Consistent marginals for a spin-(½, 3/2, 3/2) Heisenberg strip with three sites and one square per cell

Each cell n ∈ ℤ has spins aₙ, bₙ and cₙ of lengths ½, 3/2 and 3/2 (ħ = 1), and

H = Σₙ [aₙ·bₙ + cₙ·aₙ₊₁ + aₙ·aₙ₊₁ + bₙ·cₙ].

Bound the ground-state energy per cell, e, by requiring a cluster's density matrix to look translation invariant.

Gaps and percentages come from the printed, rounded numbers.

On the consecutive sites a₁, b₁, c₁, a₂, b₂, c₂ (written a₁…c₂), sharing each term equally among its copies gives

K = (1/2) (a₁·b₁ + a₂·b₂ + b₁·c₁ + b₂·c₂) + c₁·a₂ + a₁·a₂,

whose translates add up to H. The lowest sectors of K begin at −5.751 for total spin 0 (13 multiplets), −5.357 for 1 (33) and −4.735 for 2 (41). So e ≥ −5.751 (bounds are verified and rounded outwards). Averaged over translations, the true state has the same reduced density matrix (marginal) on a₁b₁c₁ and a₂b₂c₂, and minimizing ⟨K⟩ under that condition raises the bound to −5.582. To see what matters, each row below requires one more operator to have the same mean on all its copies in the cluster. Each was picked for its gain and simplicity, from up to 13 tried at that step.

operator | copies' means in the previous optimal density matrix | e ≥ | part of the full gain so far
aₙ·bₙ | −1.12, −0.49 | −5.582 | 100%

The multipliers of these conditions add terms that cancel between translates. Rounded, they give the certificate

K′ = a₂·b₂ + c₁·a₂ + a₁·a₂ + 0.5 b₁·c₁ + 0.5 b₂·c₂.

The lowest sectors of K′ begin at −5.582 for total spin 0, −5.355 for 1 and −4.860 for 2. So e ≥ −5.582.

Matrix-product states of bond dimension χ give e ≤ −4.986 (χ = 2), −5.268 (χ = 4), −5.340 (χ = 8), −5.351 (χ = 16) and −5.355 (χ = 32). The best product state found has −4.000, so the correlation energy is about 1.355. The table's three lower bounds impose no condition, equal means for the terms of H, and equal marginals. The gap from the third to −5.355 is given relative to the correlation energy.

best cluster tried of each length | states | no condition | terms of H | marginals | gap | time
a₁…a₂ | 64 | −6 | −6 | −6 | 48% | 0.6 s
a₁…b₂ | 256 | −5.626 | −5.583 | −5.583 | 17% | 0.2 s
a₁…c₂ | 1024 | −5.751 | −5.582 | −5.582 | 17% | 0.4 s
a₁…a₃ | 2048 | −5.587 | −5.464 | −5.463 | 8.0% | 0.8 s
a₁…b₃ | 8192 | −5.529 | −5.451 | −5.444 | 6.6% | 8 s

Hence −5.444 ≤ e ≤ −5.355. The lower bound comes from the marginals on a₁…b₃, by a separate certificate that is not printed. On a₁…b₃, operators outside H close 7% of the gap left at −5.451.

uncertified mean | optimum on 6 spins | on 8 | trial state
aₙ·bₙ | −0.851 | −0.862 | −0.854
cₙ·aₙ₊₁ | −0.851 | −0.869 | −0.854
aₙ·aₙ₊₁ | −0.389 | −0.277 | −0.242
bₙ·cₙ | −3.491 | −3.434 | −3.406

The optimum has entropy under 0.01 bits on a₁…c₂ but 1.39 on a₁b₁c₁, a drop that no translation-invariant state can have. On a₁…b₃ the drop is 1.1 bits.